Anticommutators of three-fermion operators for the Hubbard model on a graph of six sites and seven bonds

The number of electrons is free. H is the hopping below for each spin, plus U(n↑ − ½)(n↓ − ½) on each site. Enclose the lowest eigenvalue E₀ for
  (a) the hopping (−c₁†c₂ − 4c₁†c₃ − 4c₂†c₃ − 4c₃†c₄ − 4c₃†c₅ − 4c₄†c₆ − 4c₅†c₆ + h.c.), with U = 16, 16, 16, 8, 8, 8 site by site
  (b) the hopping (−c₁†c₂ − c₁†c₃ − c₂†c₃ − 4c₃†c₄ − 4c₃†c₅ − 4c₄†c₆ − 4c₅†c₆ + h.c.), with U = 24
  (c) the hopping (−c₁†c₂ − c₁†c₃ − c₂†c₃ − 4c₃†c₄ − 4c₃†c₅ − 4c₄†c₆ − 4c₅†c₆ + h.c.), with U = 8, 8, 32, 32, 32, 32 site by site
  (d) the hopping (−4c₁†c₂ − 3c₁†c₃ − 3c₂†c₃ − 3c₃†c₄ − 3c₃†c₅ − 4c₄†c₆ − 4c₅†c₆ + h.c.), with U = 24

Bounds are rounded outwards (lower ones down, upper ones up). Percentages come from the rounded numbers as printed.

(a) For the annihilator χ of one site and spin, let ζ = 2n − 1 for the opposite spin there. Let η be (U/8)ζχ plus each neighbour's annihilator times a share of that bond's hopping. Then η†η + ηη† is the number r², the sum of the squared coefficients. With A = rχ + η and B = rχ − η, A†A + BB† = 2r(r + K), where K is the site's shares of the bonds plus half its interaction. So K ≥ −r. Take
  at c₁, η = 2ζc₁ − (1/2)c₂ − c₃, r² = 4 + 1/4 + 1 = 21/4
  at c₂, η = 2ζc₂ − (1/2)c₁ − c₃, r² = 4 + 1/4 + 1 = 21/4
  at c₃, η = 2ζc₃ − 3c₁ − 3c₂ − 3c₄ − 3c₅, r² = 4 + 9 + 9 + 9 + 9 = 40
  at c₄, η = ζc₄ − c₃ − (3/2)c₆, r² = 1 + 1 + 9/4 = 17/4
  at c₅, η = ζc₅ − c₃ − (3/2)c₆, r² = 1 + 1 + 9/4 = 17/4
  at c₆, η = ζc₆ − (5/2)c₄ − (5/2)c₅, r² = 1 + 25/4 + 25/4 = 27/2
Each bond's two shares add up to its hopping, so H is the sum of the K over sites and spins, and E₀ ≥ −2(√21/2 + √21/2 + 2√10 + √17/2 + √17/2 + 3√6/2) = −3√6 − 4√10 − 2√17 − 2√21 ≥ −37.4090.

For an upper bound, use a product of dimers, between which hopping has mean 0. A dimer with hopping t and repulsions U and U′ has the ground-state energy −√(4t² + (U + U′)²/16), and a lone electron has −U/4. Take the dimers 1–2, 3–4 and 5–6. Then E₀ ≤ −√(4 + 64) − √(64 + 36) − √(64 + 16) = −10 − 4√5 − 2√17 ≤ −27.1904.

Hence −37.4090 ≤ E₀ ≤ −27.1904, a gap of 111% of the trial energy's depth below the level of separate atoms (at −18). Numerically (uncertified) E₀ ≈ −32.5892, so the upper bound has 53% of the slack.

(b) Take
  at c₁, η = 3ζc₁ − (1/2)c₂ − (1/2)c₃, r² = 9 + 1/4 + 1/4 = 19/2
  at c₂, η = 3ζc₂ − (1/2)c₁ − (1/2)c₃, r² = 9 + 1/4 + 1/4 = 19/2
  at c₃, η = 3ζc₃ − (1/2)c₁ − (1/2)c₂ − 2c₄ − 2c₅, r² = 9 + 1/4 + 1/4 + 4 + 4 = 35/2
  at c₄, η = 3ζc₄ − 2c₃ − 2c₆, r² = 9 + 4 + 4 = 17
  at c₅, η = 3ζc₅ − 2c₃ − 2c₆, r² = 9 + 4 + 4 = 17
  at c₆, η = 3ζc₆ − 2c₄ − 2c₅, r² = 9 + 4 + 4 = 17
So E₀ ≥ −2(√38/2 + √38/2 + √70/2 + √17 + √17 + √17) = −6√17 − 2√38 − √70 ≥ −45.4341.

Take the dimers 1–2, 3–5 and 4–6. Then E₀ ≤ −√(4 + 144) − √(64 + 144) − √(64 + 144) = −8√13 − 2√37 ≤ −41.0099.

Hence −45.4341 ≤ E₀ ≤ −41.0099, a gap of 88% of the trial energy's depth below the level of separate atoms (at −36). Numerically E₀ ≈ −42.7878, so the lower bound has 60% of the slack.

(c) Take
  at c₁, η = ζc₁ − (1/2)c₂, r² = 1 + 1/4 = 5/4
  at c₂, η = ζc₂ − (1/2)c₁, r² = 1 + 1/4 = 5/4
  at c₃, η = 4ζc₃ − c₁ − c₂ − 2c₄ − 2c₅, r² = 16 + 1 + 1 + 4 + 4 = 26
  at c₄, η = 4ζc₄ − 2c₃ − 2c₆, r² = 16 + 4 + 4 = 24
  at c₅, η = 4ζc₅ − 2c₃ − 2c₆, r² = 16 + 4 + 4 = 24
  at c₆, η = 4ζc₆ − 2c₄ − 2c₅, r² = 16 + 4 + 4 = 24
So E₀ ≥ −2(√5/2 + √5/2 + √26 + 2√6 + 2√6 + 2√6) = −2√5 − 12√6 − 2√26 ≥ −44.0641.

Take the dimers 1–2, 3–5 and 4–6. Then E₀ ≤ −√(4 + 16) − √(64 + 256) − √(64 + 256) = −18√5 ≤ −40.2492.

Hence −44.0641 ≤ E₀ ≤ −40.2492, a gap of 90% of the trial energy's depth below the level of separate atoms (at −36). Numerically E₀ ≈ −41.8561, so the lower bound has 58% of the slack.

(d) Take
  at c₁, η = 3ζc₁ − 2c₂ − (3/2)c₃, r² = 9 + 4 + 9/4 = 61/4
  at c₂, η = 3ζc₂ − 2c₁ − (3/2)c₃, r² = 9 + 4 + 9/4 = 61/4
  at c₃, η = 3ζc₃ − (3/2)c₁ − (3/2)c₂ − (3/2)c₄ − (3/2)c₅, r² = 9 + 9/4 + 9/4 + 9/4 + 9/4 = 18
  at c₄, η = 3ζc₄ − (3/2)c₃ − 2c₆, r² = 9 + 9/4 + 4 = 61/4
  at c₅, η = 3ζc₅ − (3/2)c₃ − 2c₆, r² = 9 + 9/4 + 4 = 61/4
  at c₆, η = 3ζc₆ − 2c₄ − 2c₅, r² = 9 + 4 + 4 = 17
So E₀ ≥ −2(√61/2 + √61/2 + 3√2 + √61/2 + √61/2 + √17) = −6√2 − 2√17 − 4√61 ≥ −47.9725.

Take the dimers 1–2, 3–4 and 5–6. Then E₀ ≤ −√(64 + 144) − √(36 + 144) − √(64 + 144) = −6√5 − 8√13 ≤ −42.2608.

Hence −47.9725 ≤ E₀ ≤ −42.2608, a gap of 91% of the trial energy's depth below the level of separate atoms (at −36). Numerically E₀ ≈ −44.4659, so the lower bound has 61% of the slack.